Is there a gap in a chain of 3 species with biased exchange?

Each site of an infinite chain has the states |0⟩, |1⟩, |2⟩, and H = Σhᵢ, where hᵢ acts on 2 consecutive sites as 2P₁ + P₂ + 3P₃, with orthogonal projectors on
P₁: |01⟩ − 2|10⟩
P₂: |02⟩ − 3|20⟩
P₃: |12⟩ − 4|21⟩
Bound Δ, the infimum of the positive spectrum over all finite defects and domain walls between zero-energy states.

All bounds are rounded outwards (lower ones down, upper ones up). The percentage after “at least” comes from the printed bounds, and is rounded down.

The moves conserve the counts N(1) and N(2). Up to period 3, the repeating patterns on which no term acts are 0, 1 and 2.

Upper bounds. H maps a finite defect in such patterns only to other shapes and positions of it, and any positive level among these is at least Δ (z is the Bloch phase per step, tried at ±1). A search of hundreds of defects for low levels gave these examples:
- …111 2 111… only hops, in steps of 1. On it 17H = 51 − 12z − 12z⁻¹. At z = 1 this is 27/17.
- …000 1 000… only hops, in steps of 1. On it 5H = 10 − 4z − 4z⁻¹. At z = 1 this is 2/5.

On 3 sites, h₁+h₂ splits the strings on which it acts into connected classes:
001 010 100 (and 1 more with this spectrum): [[2,−4,0], [−4,10,−4], [0,−4,8]]/5, eigenvalues 0, 6/5, 14/5
002 020 200 (and 1 more with this spectrum): [[1,−3,0], [−3,10,−3], [0,−3,9]]/10, eigenvalues 0, 7/10, 13/10
012 021 102 120 201 210: [[98,−120,−136,0,0,0], [−120,497,0,0,−51,0], [−136,0,289,−51,0,0], [0,0,−51,183,0,−120], [0,−51,0,0,221,−136], [0,0,0,−120,−136,752]]/170, eigenvalues 0, 0.827, 1.14, 2.10, 3.19, …
112 121 211 (and 1 more with this spectrum): [[3,−12,0], [−12,51,−12], [0,−12,48]]/17, eigenvalues 0, 39/17, 63/17

Lower bounds. Let εₘ be the least nonzero level of m consecutive terms with open ends. Terms more than 1 apart commute, so their products are ≥ 0, and ‖h‖ ≤ 3. Squaring the block and adding its translates, as Knabe did, then gives Δ ≥ (mεₘ − 3)/(m − 1), which no length below makes positive. Gosset and Mozgunov's weights j(m + 1 − j) on the terms give (28/27)(ε₆ − 9/28) at m = 6. A semidefinite program also finds a γ for which H² − γH splits into positive m-term pieces and positive distant products, so Δ ≥ γ.
m | largest matrix | εₘ ≥ | in the class of | Gosset–Mozgunov | unknowns in the program | γ | seconds
2 | 6 | 7/10 | 002 | none | 3 | 0.399999 | 0.03
3 | 12 | 0.5757 | 0002 | none | – | not run | 0.01
4 | 30 | 0.5145 | 00002 | none | – | not run | 0.03
5 | 90 | 0.4803 | 000002 | 0.0565 | – | not run | 0.06
6 | 210 | 0.4594 | 0000002 | 0.143 | – | not run | 0.2

A short certificate, checked exactly, is M = {h₁,h₂} + ΣᵢΣ_P aᵢ(P) g(P) Pᵢ ≥ 0, where h = Σg(P) P:
projector | g | a₁, a₂ | g − Σa
P₁ | 2 | 4/5, 4/5 | 2/5
P₂ | 1 | 3/10, 3/10 | 2/5
P₃ | 3 | 3/2, 11/10 | 2/5
The anticommutators have total weight 1 at distance 1, as in H², and farther terms commute and have products ≥ 0. So the translates of M add up to at most H² − (2/5)H, and Δ ≥ 2/5. On each class of connected states on which a term acts, M is
001 010 100 (and 1 more with this spectrum): [[8,−24,16], [−24,72,−48], [16,−48,32]]/25, eigenvalues 0 (×2), 112/25
002 020 200 (and 1 more with this spectrum): [[3,−12,9], [−12,48,−36], [9,−36,27]]/100, eigenvalues 0 (×2), 39/50
012 021 102 120 201 210: [[1114,−1920,−1464,408,360,0], [−1920,6291,960,0,−1797,408], [−1464,960,2771,−1059,0,360], [408,0,−1059,1449,960,−4800], [360,−1797,0,960,2227,−6152], [0,408,360,−4800,−6152,24736]]/1700, eigenvalues 0, 0.0432, 0.123, 1.98, 4.51, …
112 121 211 (and 1 more with this spectrum): eigenvalues 0, 1.31, 7.49

The certificate meets the last defect's level, so Δ = 2/5 exactly. The level ε₆ exceeds Δ by at least 14%.